A rotating quantum dot: 6 spin-polarized electrons with angular momentum 21 at coupling 2

In the 2D continuum and in oscillator units, 6 spin-polarized electrons have H = Σ (pᵢ² + rᵢ²)/2 + Σ 2/rᵢⱼ, with 15 pairs. Bound the lowest energy E with total angular momentum 21.

Final and intermediate bounds are rounded outwards (lower ones down, upper ones up), with their coefficients rounded in the safe direction. Gaps come from the printed bounds.

1. No repulsion. Angular momentum 21 takes at least 21 quanta, so E ≥ 21 + 6 = 27.

2. A tangent. 1/r is convex in r², so 1/r ≥ 3/(2d) − r²/(2d³) for any d > 0, which leaves a solvable oscillator. The sum of rᵢⱼ² is the particle number times the sum of squared distances from the centre of mass, so only the relative modes soften, to a frequency Ω. Here Ω² = 1 − 12/d³ and the constant is 45/d. The 21 quanta cost 1 each in the centre of mass and Ω < 1 otherwise, so with zero-point motion the oscillators give at least 1 + 26Ω. At and near the optimized d:
d = 3.2: Ω = √(1 − 12/3.2³) ≥ 0.7961 and E ≥ 1 + 26·0.7961 + 45/3.2 ≥ 35.761
d = 3.5: Ω = √(1 − 12/3.5³) ≥ 0.8485 and E ≥ 1 + 26·0.8485 + 45/3.5 ≥ 35.918
d = 4.4: Ω = √(1 − 12/4.4³) ≥ 0.9268 and E ≥ 1 + 26·0.9268 + 45/4.4 ≥ 35.324

3. A determinant. Fill the unit oscillator's orbitals, labelled by right and left circular quanta: (1,0) (2,0) (3,0) (4,0) (5,0) (6,0) for all spins parallel. The pair distribution follows from the form factors ⟨a|e^(ik·r)|b⟩, quoted without e^(−x/2), where x = k²/2. Each mode contributes the Laguerre polynomial Lₙ(y) on the diagonal, and the squared modulus (m!/n!)y^(n−m)[Lₘ^(n−m)(y)]² between m < n quanta, with y = x/2.
The diagonal form factors sum to 6 − 21x/2 + 35x²/8 − 35x³/48 + 7x⁴/128 − 7x⁵/3840 + x⁶/46080, whose square is 36 − 126x + 651x²/4 − 805x³/8 + 2247x⁴/64 − 14497x⁵/1920 + 24163x⁶/23040 − 1477x⁷/15360 + 287x⁸/49152 − 511x⁹/2211840 + 7x¹⁰/1228800 − 7x¹¹/88473600 + x¹²/2123366400.
Exchange removes the sum of all squared moduli, 6 − x + 5x² − 53x³/12 + 227x⁴/96 − 359x⁵/480 + 859x⁶/5760 − 59x⁷/3072 + 397x⁸/245760 − 97x⁹/1105920 + 131x¹⁰/44236800 − x¹¹/17694720 + x¹²/2123366400.
Halving the rest, Σ⟨e^(ik·rᵢⱼ)⟩ = (15 − 125x/2 + 631x²/8 − 2309x³/48 + 6287x⁴/384 − 13061x⁵/3840 + 2303x⁶/5120 − 197x⁷/5120 + 173x⁸/81920 − 317x⁹/4423680 + 121x¹⁰/88473600 − x¹¹/88473600)e^(−x). By Fourier transformation, xʲe^(−x) adds to ⟨rˢ⟩ the Gaussian's value times (−s/2)(1 − s/2)…(j − 1 − s/2).
In Σ⟨1/rᵢⱼ⟩ the powers of x count as 1, 1/2, 3/4, 15/8, … times √(π/2), which gives (15 − 125/4 + 1893/32 − 11545/128 + 220045/2048 − 822843/8192 + 4787937/65536 − 5324319/131072 + 70135065/4194304 − 80915835/16777216 + 117366249/134217728 − 20369349/268435456)·√(π/2) ≤ 6.0711.
Its centre of mass isn't in the ground state, so the determinant is kept whole, with the oscillator energy 27, half of it kinetic.

4. The upper bound. Stretching that state by t gives ⟨H⟩ ≤ 27/(2t²) + 27t²/2 + 12.143/t. At t = 1.11, E ≤ 38.530.

Result: 35.918 ≤ E ≤ 38.530. The gap is 22.7% of the trial energy's rise above step 1, 11.53.

The single tangent and the same determinant at other couplings, with gaps relative to the upper bound's rise above 27:
Coupling 0.4: 28.8440 ≤ 1 + 26·√(1 − 2.4/3.3³) + 9/3.3 ≤ E ≤ (27/2)(1.02² + 1/1.02²) + 2.42844/1.02 ≤ 29.4021, a gap of 23.2%
Coupling 1.2: 32.439 ≤ 1 + 26·√(1 − 7.2/3.4³) + 27/3.4 ≤ E ≤ (27/2)(1.07² + 1/1.07²) + 7.28532/1.07 ≤ 34.057, a gap of 22.9%
Coupling 3: 40.126 ≤ 1 + 26·√(1 − 18/3.6³) + 67.5/3.6 ≤ E ≤ (27/2)(1.15² + 1/1.15²) + 18.2133/1.15 ≤ 43.900, a gap of 22.3%
Coupling 5: 48.125 ≤ 1 + 26·√(1 − 30/3.9³) + 112.5/3.9 ≤ E ≤ (27/2)(1.24² + 1/1.24²) + 30.3555/1.24 ≤ 54.018, a gap of 21.8%
Coupling 10: 66.27 ≤ 1 + 26·√(1 − 60/4.4³) + 225/4.4 ≤ E ≤ (27/2)(1.43² + 1/1.43²) + 60.711/1.43 ≤ 76.67, a gap of 20.9%